A one-dimensional cluster A₃BC with contact forces

The real line holds three bosons A of mass 1, one particle B of mass 1 and one particle C of mass 2. H = Σpᵢ²/2mᵢ + Σgᵢⱼδ(xᵢ − xⱼ) over ten pairs (ħ = 1), where g(AA) = 0, g(AB) = −1, g(AC) = −4 and g(BC) = 2. Is A₃BC stable, and where is the bottom E of its spectrum?

Decimal bounds, including those on the margin of stability, are rounded outwards (lower ones down, upper ones up). Percentages come from the printed bounds.

A pair of reduced mass μ has the cusp exp(−κ|x|), with κ = −μg: κ(AA) = 0 × 1/2 = 0, κ(AB) = 1 × 1/2 = 1/2, κ(AC) = 4 × 2/3 = 8/3 and κ(BC) = −2 × 2/3 = −4/3. So AB is bound at −½ × 1/2 × 1 = −1/4 and AC is bound at −½ × 8/3 × 4 = −16/3.

Hall–Post: the internal kinetic energy is the sum of the pairs' relative ones with weights (mᵢ + mⱼ)/6, and each weight divides that pair's energy. Dropping the BC repulsion leaves E ≥ −3 × (1/4)/(1/3) − 3 × (16/3)/(1/2) = −137/4 = −34.2500.

Barta: E is at least the least Hψ/ψ of any positive ψ. The product ψ of the ten cusps cancels every δ, and decays in each gap at the rate a = Σκ of the pairs spanning it. With vᵢ = −∂ᵢ ln ψ/mᵢ, the ten orderings up to reflection have
ordering | a | v | Hψ/ψ = −Σ½mv² | probability
AAABC | 19/6, 19/3, 19/2, 20/3 | −19/6, −19/6, −19/6, 17/6, 10/3 | −181/6 | 0.0017
AAACB | 19/6, 19/3, 19/2, 1/6 | −19/6, −19/6, −19/6, 14/3, 1/6 | −221/6 | 0.0696
AABAC | 19/6, 19/3, 9/2, 20/3 | −19/6, −19/6, 11/6, −13/6, 10/3 | −151/6 | 0.0037
AABCA | 19/6, 19/3, 9/2, 19/6 | −19/6, −19/6, 11/6, 2/3, 19/6 | −103/6 | 0.0077
AACAB | 19/6, 19/3, 7/3, 1/6 | −19/6, −19/6, 2, 13/6, 1/6 | −295/18 | 0.2833
AACBA | 19/6, 19/3, 7/3, 19/6 | −19/6, −19/6, 2, −5/6, 19/6 | −349/18 | 0.0149
ABAAC | 19/6, 7/3, 9/2, 20/3 | −19/6, 5/6, −13/6, −13/6, 10/3 | −127/6 | 0.0100
ABACA | 19/6, 7/3, 9/2, 19/6 | −19/6, 5/6, −13/6, 2/3, 19/6 | −79/6 | 0.0210
ACAAB | 19/6, 9/2, 7/3, 1/6 | −19/6, −2/3, 13/6, 13/6, 1/6 | −61/6 | 0.3987
BAAAC | 1/6, 7/3, 9/2, 20/3 | −1/6, −13/6, −13/6, −13/6, 10/3 | −109/6 | 0.1894
The least value, in AAACB, proves E ≥ −221/6 ≥ −36.8334. The probabilities go as 1/Πa, and averaging with their unrounded values gives E ≤ −285277/18108 ≤ −15.7541.

The v need not be a gradient. Squaring ∂ᵢ + mᵢvᵢ proves E ≥ −max Σ½mv² whenever the separation speeds of two neighbours, before and after their exchange, add up to at least −2g: 0 for AA, 2 for AB, 8 for AC and −4 for BC. The optimum rounds to this, with v reversed and negated in mirror images.
ordering | v | Σ½mv²
AAABC | −2.38, −2.38, −2.38, 3.13, 1.99 | 17.35515
AAACB | −2.21, −2.21, −2.21, 3.17, 0.31 | 17.4231
AABAC | −2.52, −2.52, 1.45, −2.06, 2.81 | 17.41955
AABCA | −3.07, −3.07, 1.67, 0.44, 3.57 | 17.3854
AACAB | −3.15, −3.15, 0.88, 3.5, 1.06 | 17.3837
AACBA | −2.86, −2.86, 1.71, −1.06, 3.38 | 17.3777
ABAAC | −2.83, 0.14, −1.83, −1.83, 3.17 | 17.41205
ABACA | −3.39, 0.21, −2.53, 0.9, 3.9 | 17.38355
ACAAB | −3.97, −1.27, 2.7, 2.7, 1.1 | 17.38835
BAAAC | −0.96, −1.93, −1.93, −1.93, 3.37 | 17.40505
In AACAB, for instance, AA has 2 × 0 = 0, AC has 4.03 + 3.97 = 8 with ACAAB, CA has 2.62 + 5.38 = 8 with AAACB and AB has −2.44 + 4.44 = 2 with AACBA. Hence E ≥ −17.4231.

For an upper bound, let the rate in a gap depend freely on the two groups that it separates: a = 3.4 for A–A₂BC, 0.75 for B–A₃C, 7 for C–A₃B, 6.1 for A₂–ABC, 3.4 for AB–A₂C, 5.5 for AC–A₂B and 8.2 for BC–A₃.
ordering | probability | v | Σ½mv² | contacts Σga
AAABC | 0.0114 | −3.4, −2.7, −2.1, 1.2, 3.5 | 24.60 | −8.2 + 14 = 5.8
AAACB | 0.1065 | −3.4, −2.7, −2.1, 3.725, 0.75 | 25.79 | −32.8 + 1.5 = −31.3
AABAC | 0.0170 | −3.4, −2.7, 0.6, −1.5, 3.5 | 22.98 | −6.1 − 5.5 − 28 = −39.6
AABCA | 0.0350 | −3.4, −2.7, 0.6, 1.05, 3.4 | 16.49 | −6.1 + 11 − 13.6 = −8.7
AACAB | 0.2568 | −3.4, −2.7, 1.35, 2.65, 0.75 | 15.04 | −24.4 − 13.6 − 0.75 = −38.75
AACBA | 0.0567 | −3.4, −2.7, 1.35, 0, 3.4 | 17.03 | −24.4 + 6.8 − 3.4 = −21
ABAAC | 0.0305 | −3.4, 0, −2.1, −1.5, 3.5 | 21.36 | −3.4 − 3.4 − 28 = −34.8
ABACA | 0.0628 | −3.4, 0, −2.1, 1.05, 3.4 | 14.87 | −3.4 − 3.4 − 22 − 13.6 = −42.4
ACAAB | 0.2849 | −3.4, −1.05, 2.1, 2.65, 0.75 | 12.88 | −13.6 − 22 − 0.75 = −36.35
BAAAC | 0.1384 | −0.75, −2.65, −2.1, −1.5, 3.5 | 19.37 | −0.75 − 28 = −28.75
The unrounded entries give E ≤ −16.6881, and sums of 3, 8 and 24 such functions, with identical particles told apart and then symmetrized, give −16.7602, −16.8979 and −16.9558 (4.0 s).

Against E ≤ −16.9558, relative gaps are 102% for Hall–Post, 117% for Barta and 2.6% for the unrounded v, whose bound is −17.3951 (30 ms). Dropping the BC repulsion lowers that to −18.972. Uncertified, the optimum's multipliers (and the trial state) give probability 0.222 (0.261) to ACAAB, 0.229 (0.257) to AACAB and 0.131 (0.127) to BAAAC, the trial state's three likeliest orderings, while ⟨δ⟩ is 1.43 (1.52) for AA, 0.70 (0.64) for AB, 2.80 (2.75) for AC and 0.43 (0.49) for BC.

The same bound on the fragments gives thresholds of at least −16.8427 for B + A₃C, at least −11.2307 for AB + A₂C, at least −11.1073 for A + A₂BC, at least −5.8693 for AC + A₂B, at least −5.3338 for A₂ + ABC, at least −0.8438 for C + A₃B and 0 for BC + A₃. So A₃BC is stable, by at least 0.1131, or about 0.67% of |E|.